Temple–Kato bounds from the top down for a well between two plateaus

(a) A particle on the line has H = −d²/dx² + V with V = 36 tanh⁴x − tanh³x (ħ²/2m = 1). E₀ < E₁ < … are its levels. Starting from a crude lower bound on E₂, enclose E₁ and then E₀.
(b) As in (a), with V = 36 tanh⁴x − 4 tanh³x.

Bounds are rounded outwards (lower ones down, upper ones up), and energy variances are rounded up. Gaps and percentages come from the rounded numbers as printed.

(a) Put t = tanh x ∈ (−1, 1), so that t′ = 1 − t² and V = 36t⁴ − t³, which tends to 37 on the left and 35 on the right.

Let E₂ mean the edge of the continuum if there is no third level. The Rosen–Morse potential V₀ = 30t² has levels eₙ = 30 − (5 − n)² while 5 − n > 0, and a continuum from 30. Since
  V − V₀ + 27/4 = 36t⁴ − t³ − 30t² + 27/4 = 36(t² − t/72 − 5/12)² + (1 − t)(t/144 + 61/144) + 11/144 ≥ 0
min–max gives E₂ ≥ 21 − 27/4 = 57/4.

Write η for a state's mean energy and σ² for its variance. For χ = tφ with φ = sech⁴x, (H − 10)χ = (36t⁵ − t⁴ − 30t³ + 4t)φ. Averaging over the normalized φ², (n + 8)⟨tⁿ⁺¹⟩ = n⟨tⁿ⁻¹⟩, so ⟨t²⟩ = 1/9, ⟨t⁴⟩ = 1/33, ⟨t⁵⟩ = 0, ⟨t⁶⟩ = 5/429, ⟨t⁷⟩ = 0, ⟨t⁸⟩ = 7/1287, ⟨t⁹⟩ = 0 and ⟨t¹⁰⟩ = 7/2431. Then
  ‖χ‖² = ⟨t²⟩ = 1/9
  (χ, (H − 10)χ) = ⟨36t⁶ − t⁵ − 30t⁴ + 4t²⟩ = 60/143 − 10/11 + 4/9 = −58/1287
  ‖(H − 10)χ‖² = ⟨1296t¹⁰ − 72t⁹ − 2159t⁸ + 60t⁷ + 1188t⁶ − 8t⁵ − 240t⁴ + 16t²⟩ = 9072/2431 − 15113/1287 + 180/13 − 80/11 + 16/9 = 827/2431
so η₁ = 10 + (−58/1287)/(1/9) = 1372/143 and σ₁² = (827/2431)/(1/9) − (58/143)² < 2.9. As (H − E₁)(H − 57/4) ≥ 0, E₁ ≥ 1372/143 − 2.9/(57/4 − 1372/143) > 8.971.

Now E₁ ≥ 35/4 serves in Temple's inequality for the lowest level. For ψ = φ = sech⁴x, (H − 4)ψ = (36t⁴ − t³ − 20t²)φ. With ⟨t³⟩ = 0 as well,
  (ψ, (H − 4)ψ) = ⟨36t⁴ − t³ − 20t²⟩ = 12/11 − 20/9 = −112/99
  ‖(H − 4)ψ‖² = ⟨1296t⁸ − 72t⁷ − 1439t⁶ + 40t⁵ + 400t⁴⟩ = 1008/143 − 7195/429 + 400/33 = 343/143
so η = 4 − 112/99 = 284/99 and σ² = 343/143 − (112/99)² < 1.12. Thus E₀ ≥ 284/99 − 1.12/(35/4 − 284/99) > 2.678.

Since E₀ ≤ 284/99, also (H − 284/99)(H − E₁) ≥ 0, and χ gives Kato's E₁ ≤ 1372/143 + 2.9/(1372/143 − 284/99) < 10.026.

So 2.678 ≤ E₀ ≤ 2.869, a gap of 6.8% of the zero-point energy. Numerically (uncertified) E₀ ≈ 2.8263. On the same scale the lower bound misses it by 5.2%, and the upper by 1.5%. The interval 8.971 ≤ E₁ ≤ 10.026, around the numerical 9.4843, is 16% of the numerical spacing.

(b) Put t = tanh x ∈ (−1, 1), so that t′ = 1 − t² and V = 36t⁴ − 4t³, which tends to 40 on the left and 32 on the right.

The Rosen–Morse potential V₀ = 30t² − 5t/3 has levels eₙ = 30 − (5 − n)² − (25/36)/(5 − n)² while 5 − n > √30/6, and a continuum from 85/3. Since
  V − V₀ + 51/8 = 36t⁴ − 4t³ − 30t² + 5t/3 + 51/8 = 36(t² − t/18 − 5/12)² + (1/9)(t + 1)(1 − t) + 1/72 ≥ 0
min–max gives E₂ ≥ 6779/324 − 51/8 = 9427/648 > 29/2.

For χ = tφ with φ = (sech x)^(7/2), (H − 10)χ = (36t⁵ − 4t⁴ − 99t³/4 + 5t/2)φ. Averaging over the normalized φ², (n + 7)⟨tⁿ⁺¹⟩ = n⟨tⁿ⁻¹⟩, so ⟨t²⟩ = 1/8, ⟨t⁴⟩ = 3/80, ⟨t⁵⟩ = 0, ⟨t⁶⟩ = 1/64, ⟨t⁷⟩ = 0, ⟨t⁸⟩ = 1/128, ⟨t⁹⟩ = 0 and ⟨t¹⁰⟩ = 9/2048. Then
  ‖χ‖² = ⟨t²⟩ = 1/8
  (χ, (H − 10)χ) = ⟨36t⁶ − 4t⁵ − 99t⁴/4 + 5t²/2⟩ = 9/16 − 297/320 + 5/16 = −17/320
  ‖(H − 10)χ‖² = ⟨1296t¹⁰ − 288t⁹ − 1766t⁸ + 198t⁷ + 12681t⁶/16 − 20t⁵ − 495t⁴/4 + 25t²/4⟩ = 729/128 − 883/64 + 12681/1024 − 297/64 + 25/32 = 433/1024
so η₁ = 10 + (−17/320)/(1/8) = 383/40 and σ₁² = (433/1024)/(1/8) − (17/40)² < 3.21. As (H − E₁)(H − 29/2) ≥ 0, E₁ ≥ 383/40 − 3.21/(29/2 − 383/40) = 14063/1576 > 8.923.

Now E₁ ≥ 35/4 serves in Temple's inequality for the lowest level. For ψ = φ = sech⁴x, (H − 4)ψ = (36t⁴ − 4t³ − 20t²)φ. Averaging over the normalized φ², (n + 8)⟨tⁿ⁺¹⟩ = n⟨tⁿ⁻¹⟩, so ⟨t²⟩ = 1/9, ⟨t³⟩ = 0, ⟨t⁴⟩ = 1/33, ⟨t⁵⟩ = 0, ⟨t⁶⟩ = 5/429, ⟨t⁷⟩ = 0 and ⟨t⁸⟩ = 7/1287. Then
  (ψ, (H − 4)ψ) = ⟨36t⁴ − 4t³ − 20t²⟩ = 12/11 − 20/9 = −112/99
  ‖(H − 4)ψ‖² = ⟨1296t⁸ − 288t⁷ − 1424t⁶ + 160t⁵ + 400t⁴⟩ = 1008/143 − 7120/429 + 400/33 = 368/143
so η = 4 − 112/99 = 284/99 and σ² = 368/143 − (112/99)² < 1.3. Thus E₀ ≥ 284/99 − 1.3/(35/4 − 284/99) > 2.647.

Since E₀ ≤ 284/99, also (H − 284/99)(H − E₁) ≥ 0, and χ gives Kato's E₁ ≤ 383/40 + 3.21/(383/40 − 284/99) < 10.054.

So 2.647 ≤ E₀ ≤ 2.869, a gap of 7.9% of the zero-point energy (2.80). Numerically (uncertified) E₀ ≈ 2.8034. On the same scale the lower bound misses it by 5.6%, and the upper by 2.3%. The interval 8.923 ≤ E₁ ≤ 10.054, around the numerical 9.4178, is 17% of the numerical spacing.